Delsarte–Yudin bounds for 102 particles on the sphere S³ with the Riesz repulsion 1/r⁶

N = 102 classical particles lie on the unit sphere in ℝ⁴, and r is the chord between two. The energy E sums 1/r⁶ over all 5151 pairs, and E₀ is its minimum.

Bounds are rounded outwards (lower ones down, upper ones up). Gaps come from the printed bounds, and shares of the gap are rounded so that they add up.

With t = x·y = 1 − r²/2, a pair has f(t) = 1/(2 − 2t)³. The zonal polynomials of S³ are P₁ = t, P₂ = (4t² − 1)/3, P₃ = 2t³ − t, P₄ = (16t⁴ − 12t² + 1)/5, P₅ = (16t⁵ − 16t³ + 3t)/3, P₆ = (64t⁶ − 80t⁴ + 24t² − 1)/7, … By the addition theorem, each structure factor S_k = 1 + (1/51) Σ_pairs P_k(t) is a sum of squares. For h = Σ c_k P_k,
E = 5202 c₀ − 51 h(1) + Σ_pairs (f − h) + 51 Σ_(k≥1) c_k S_k,
so E₀ ≥ 5202 c₀ − 51 h(1) if h ≤ f and c₁, c₂, … ≥ 0.

Where should h touch f? The uniform moments are ⟨t^j⟩ = 0, 1/4, 0, 1/8, 0, 5/64, 0, 7/128, 0, … If S₁ to S_m vanished, a particle's 101 partners would have Σ t^j = 102⟨t^j⟩ − 1 = −1, 49/2, −1, 47/4, −1, 223/32, −1, 293/64, −1, … up to j = m. Rule m, the Gauss or Radau quadrature for these sums, puts w partners at each root t of a polynomial. As f's derivatives are nonnegative, its Hermite interpolant there is an h ≤ f. Each has c_k ≥ 0, and proves E₀ ≥ 51 Σ w f. The last column is the rule's own 1 + Σ w P_(m+1)(t), which no real configuration can make negative. The table skips some m, and its entries are calculated from the unrounded t and w.
m | polynomial | t (w) | f(t) | lower bound | S_(m+1)
1 | 101t + 1 | −0.010 (101) | 0.1214 | 625 | −33
2 | (t + 1)(200t − 47) | −1 (20.03), 0.235 (80.97) | 0.01563, 0.2792 | 1168 | −36
3 | 194t² + 6t − 47 | −0.508 (49.93), 0.477 (51.07) | 0.03646, 0.8737 | 2368 | −19
4 | (t + 1)(282t² − 82t − 47) | −1 (7.08), −0.288 (55.7), 0.579 (38.22) | 0.01563, 0.05850, 1.672 | 3431 | −20
5 | 88t³ + 6t² − 42t − 1 | −0.714 (24.64), −0.024 (49.82), 0.670 (26.54) | 0.02482, 0.1165, 3.471 | 5025 | −12
7 | 576t⁴ + 80t³ − 402t² − 30t + 31 | −0.817 (13.29), −0.336 (35.16), 0.260 (36.33), 0.753 (16.21) | 0.02085, 0.05242, 0.3089, 8.334 | 7571 | −7.4
8 | (t + 1)(2480t⁴ − 512t³ − 1488t² + 192t + 93) | −1 (1.71), −0.700 (19.3), −0.205 (34.79), 0.339 (31.3), 0.772 (13.9) | 0.01563, 0.02546, 0.07147, 0.4325, 10.57 | 8339 | −6.3
9 | 752t⁵ + 240t⁴ − 656t³ − 144t² + 105t + 9 | −0.878 (7.41), −0.544 (22.7), −0.080 (31.78), 0.399 (26.7), 0.784 (12.42) | 0.01887, 0.03399, 0.09918, 0.5756, 12.37 | 8827 | −2.2
10 | (t + 1)(3072t⁵ + 400t⁴ − 2560t³ − 240t² + 384t + 15) | −1 (0.78), −0.815 (10), −0.477 (22.87), −0.039 (29.97), 0.415 (25.28), 0.786 (12.1) | 0.01563, 0.02090, 0.03878, 0.1116, 0.6229, 12.78 | 8920 | 3.1
At m = 11, 352t⁶ + 672t⁵ − 160t⁴ − 560t³ − 36t² + 84t + 5 has a root outside (−1, 1). Rule 10 has S₁₂ = 9.7, S₁₃ = −3.4, S₁₄ = −2.9, S₁₅ = 1.3, S₁₆ = 1.2.

For an explicit h of degree 5, round the nodes to −0.7, −0.7, 0, 0, 0.7, 0.7 (doubled where h is tangent). Calculated unrounded and shown to 5 decimals, f's divided differences are
order 0: 0.02544, 0.02544, 0.125, 0.125, 4.62963, 4.62963
order 1: 0.0449, 0.14222, 0.375, 6.43519, 46.2963
order 2: 0.13904, 0.33254, 8.65741, 56.94444
order 3: 0.27643, 5.94634, 68.98148
order 4: 4.04994, 45.0251
order 5: 29.26798
h = 0.02544 + 0.0449(t + 0.7) + 0.13904(t + 0.7)² + 0.27643(t + 0.7)²t + 4.04994(t + 0.7)²t² + 29.26798(t + 0.7)²t²(t − 0.7)
= 0.125 + 0.375t − 7.52841t² − 8.39497t³ + 24.53752t⁴ + 29.26798t⁵
= 1.31009 + 5.32376 P₁ + 8.15605 P₂ + 10.4365 P₃ + 7.66797 P₄ + 5.48775 P₅.
Here f − h = (t + 0.7)²t²(t − 0.7)² f⁽⁶⁾(ξ)/720 ≥ 0, h(1) = 38.3821 and E₀ ≥ 4857.

Rule 10 violates S₁₃ ≥ 0. Linear programs go further, with h ≤ f proved in interval arithmetic.
degree | k > 10 held at S_k ≈ 0 | nearest shells t (w) with w ≥ 0.01, uncertified | lower bound | next S_k ≤ −0.002 (k ≤ 30) | seconds
13 | 13 | −0.03 (29.35), 0.417 (25.06), 0.786 (12.07) | 8929 | S₁₄ = −5.7 | 0.06
14 | 13, 14 | 0.014 (24.58), 0.424 (24.1), 0.787 (11.97) | 8954 | S₁₅ = −4.4 | 0.04
15 | 13, 14, 15 | 0.117 (15.25), 0.437 (22.16), 0.788 (11.83) | 8982 | S₁₆ = −2.9 | 0.06
16 | 13, 14, 15, 16 | 0.201 (12.72), 0.45 (19.86), 0.789 (11.73) | 9001 | S₁₇ = −2.1 | 0.07
30 | 13, 14, 15, 16, 17, 21, 22, 26, 27 | 0.289 (12.81), 0.469 (15.87), 0.789 (11.63) | 9018 | – | 0.08

The best of 1000 numerical descents has, numerically, 38 kinds of site, with t from −0.999 to 0.829. Its verified energy gives 9018 ≤ E₀ ≤ 9275. Relative to the upper bound, the gap is 93% at degree 1, 87% at 2, 74% at 3, 63% at 4, 46% at 5, 18% at 7, 10% at 8, 4.8% at 9, 3.8% at 10, 3.7% at 13, 3.5% at 14, 3.2% at 15, 3.0% at 16 and 2.8% at 30.

Of the remaining gap of 257, Σ (f − h) supplies 52.6% (all shares are uncertified, and from unrounded values). Here the trial's pairs are assigned to the relaxed optimum's nearest shell in t, for the first 7 of 10:
r | partners, relaxed | partners, trial | share of gap
0.649 | 11.6 | 11.71 | 41.5%
1.030 | 15.9 | 17.29 | 3.4%
1.192 | 12.8 | 11.86 | 0.2%
1.398 | 7.11 | 7.92 | under 0.1%
1.473 | 17.7 | 17.12 | under 0.1%
1.606 | 8.84 | 7.33 | under 0.1%
1.715 | 5.22 | 7.55 | under 0.1%
The S_k supply 47.4%, with 21.2% from those that the next table leaves out. Forbidding P_k at degree 30 adds the last column to the relative gap. A 0 means zero within the solvers' tolerance.
k | c_k | relaxed S_k | trial S_k | share of gap | loss
1 | 11.7 | 0 | 0.00074 | 0.2% | 95%
2 | 20.8 | 0 | 0.0017 | 0.7% | 88%
7 | 14.6 | 0 | 0.021 | 6.0% | 27%
8 | 7.39 | 0 | 0.028 | 4.2% | 14%
9 | 3.08 | 0 | 0.17 | 10.7% | 5.4%
10 | 0 | 0.025 | 0.44 | 0% | 0
11 | 0 | 5.7 | 4.5 | 0% | 0
12 | 0 | 3.1 | 3.3 | 0% | 0
13 | 1.21 | 0 | 0.18 | 4.4% | 0.56%

No slack term can exceed the gap, so a ground state has every r ≥ 0.37 (by interval bounds on the last f − h; the trial's least is 0.585) and S₁ ≤ 257/(51c₁) ≤ 0.44, or |Σx| ≤ 6.7.